The order of the low levels of He₂H₂⁴⁺ (line with spacings R, 2R and R, R = 1.5 bohr)

Two electrons move in the continuum around fixed nuclei: He(1), He(2), H(1) and H(2) lie on a line in that order, with spacings R, 2R and R, where R = 1.5. In atomic units Ĥ = h₁ + h₂ + 1/r₁₂, with h = −∇²/2 − 2/r_He(1) − 2/r_He(2) − 1/r_H(1) − 1/r_H(2). Energies omit the nuclear repulsion, 1/1.5 + 4/1.5 + 2/3 + 2·2/4.5 + 2/6 ≈ 5.222. The point group is C∞v, of whose rotations about the z axis only multiples of 45° are used to sort the states. Levels are numbered 1¹Σ⁺, 2¹Σ⁺, … in each sector. How much of their order can be proved?

Bounds are rounded outwards (lower ones down, upper ones up). Gaps come from the printed numbers.

The states of h below −1.04 are counted by the eigenvalues above 1 of its Birman–Schwinger kernel. Expanding that in 1540 Sturmians, with a bound on the rest, shows that eigenvalue number 19 is at most 0.96, so there are only 18: 8×σ + 4×π + δ. Gaussian orbitals |i⟩ approximate those, and 5×σ + 2×π more allow for correlation. Bounds on their residuals prove h ≥ Σ eᵢ|i⟩⟨i| − 1.04(1 − P), where P projects on all 27. These are the main ones used below, with their radius about the centre of charge, their mean inverse distance from each kind of centre (which shows where they sit) and their e:

orbital | √⟨r²⟩ | ⟨1/r_He(1)⟩ | ⟨1/r_He(2)⟩ | ⟨1/r_H(1)⟩ | ⟨1/r_H(2)⟩ | e
1σ | 1.67 | 1.25 | 1.52 | 0.28 | 0.20 | −4.118
2σ | 1.97 | 1.54 | 1.29 | 0.28 | 0.19 | −3.282
3σ | 2.70 | 0.24 | 0.36 | 1.10 | 0.73 | −2.251
1π | 2.18 | 0.62 | 0.69 | 0.28 | 0.20 | −2.005
4σ | 2.7 | 0.36 | 0.56 | 0.49 | 0.56 | −1.794
5σ | 3.0 | 0.53 | 0.46 | 0.35 | 0.36 | −1.575

Without repulsion a configuration has its bare energy, the sum of its e. A state with an electron outside P is only known to lie above −4.118 − 1.04 = −5.158, a ceiling on every bound from these orbitals. Bazley's projection restores part of the repulsion: by Cauchy–Schwarz, 1/r₁₂ is at least the operator that is (Q r₁₂ Q)⁻¹ on a set Q of configurations and 0 elsewhere, so that replacement lowers every level. Here Q holds all 729 products, and the true Ĥ in the same space gives upper bounds (61 s). Each gap is relative to the level's distance below the one-electron ion at −4.117.

level | leading configuration (uncertified) | its bare energy | lower | upper | gap
1¹Σ⁺ | (1σ)² 94% | −4.118 − 4.118 = −8.236 | −7.324 | −7.278 | 1.5%
1³Σ⁺ | 1σ 2σ 99% | −4.118 − 3.282 = −7.400 | −6.783 | −6.770 | 0.49%
2¹Σ⁺ | 1σ 2σ 83% | −4.118 − 3.282 = −7.400 | −6.322 | −6.229 | 4.4%
2³Σ⁺ | 1σ 3σ 97% | −4.118 − 2.251 = −6.369 | −6.095 | −6.092 | 0.15%
3¹Σ⁺ | 1σ 3σ 83% | −4.118 − 2.251 = −6.369 | −6.084 | −6.070 | 0.72%
4¹Σ⁺ | (2σ)² 84% | −3.282 − 3.282 = −6.564 | −5.713 | −5.639 | 4.9%
1³Π | 1σ 1π 95% | −4.118 − 2.005 = −6.123 | −5.582 | −5.567 | 1.0%
3³Σ⁺ | 1σ 4σ 88% | −4.118 − 1.794 = −5.912 | −5.549 | −5.541 | 0.56%
1¹Π | 1σ 1π 88% | −4.118 − 2.005 = −6.123 | −5.518 | −5.489 | 2.1%
5¹Σ⁺ | 1σ 4σ 77% | −4.118 − 1.794 = −5.912 | −5.514 | −5.495 | 1.4%
4³Σ⁺ | 1σ 5σ 79% | −4.118 − 1.575 = −5.693 | −5.311 | −5.294 | 1.4%

The same calculation puts every other level at −5.282 or above, so exactly 5·1 + 1·2 + 4·3 + 1·6 = 25 states lie lower, counting each level's spin and spatial degeneracy. The proved order is 1¹Σ⁺ < 1³Σ⁺ < 2¹Σ⁺ < 2³Σ⁺ < 3¹Σ⁺ < 4¹Σ⁺ < 1³Π < 3³Σ⁺ < {1¹Π, 5¹Σ⁺} < 4³Σ⁺, with overlapping enclosures in braces. Repulsion puts 3³Σ⁺ below 1¹Π, although 1σ 4σ starts 0.211 above 1σ 1π.

Separate Temple–Lehmann bounds with correlated Gaussians narrow 1¹Σ⁺ to [−7.2829175, −7.2828931], 1³Σ⁺ to [−6.7715789, −6.7715332], 2¹Σ⁺ to [−6.24082, −6.24037], 3¹Σ⁺ to [−6.0733, −6.0721] and 1³Π to [−5.570411, −5.569568].

Where one configuration makes up at least half of both a triplet and a singlet of the same symmetry, the best of these enclosures test Hund's rule. The means are those of the pure configuration in each spin:

configuration | levels | ⟨r₁₂⟩ | ⟨1/r₁₂⟩ | singlet − triplet | lower level
1σ 2σ | 1³Σ⁺, 2¹Σ⁺ | 1.75, 1.04 | 0.643, 1.31 | [0.5307132, 0.5312089] | triplet
1σ 3σ | 2³Σ⁺, 3¹Σ⁺ | 3.86, 3.85 | 0.291, 0.305 | [0.0187, 0.0229] | triplet
1σ 1π | 1³Π, 1¹Π | 1.99, 1.79 | 0.590, 0.723 | [0.051568, 0.081411] | triplet
1σ 4σ | 3³Σ⁺, 5¹Σ⁺ | 3.19, 3.14 | 0.405, 0.482 | [0.027, 0.054] | triplet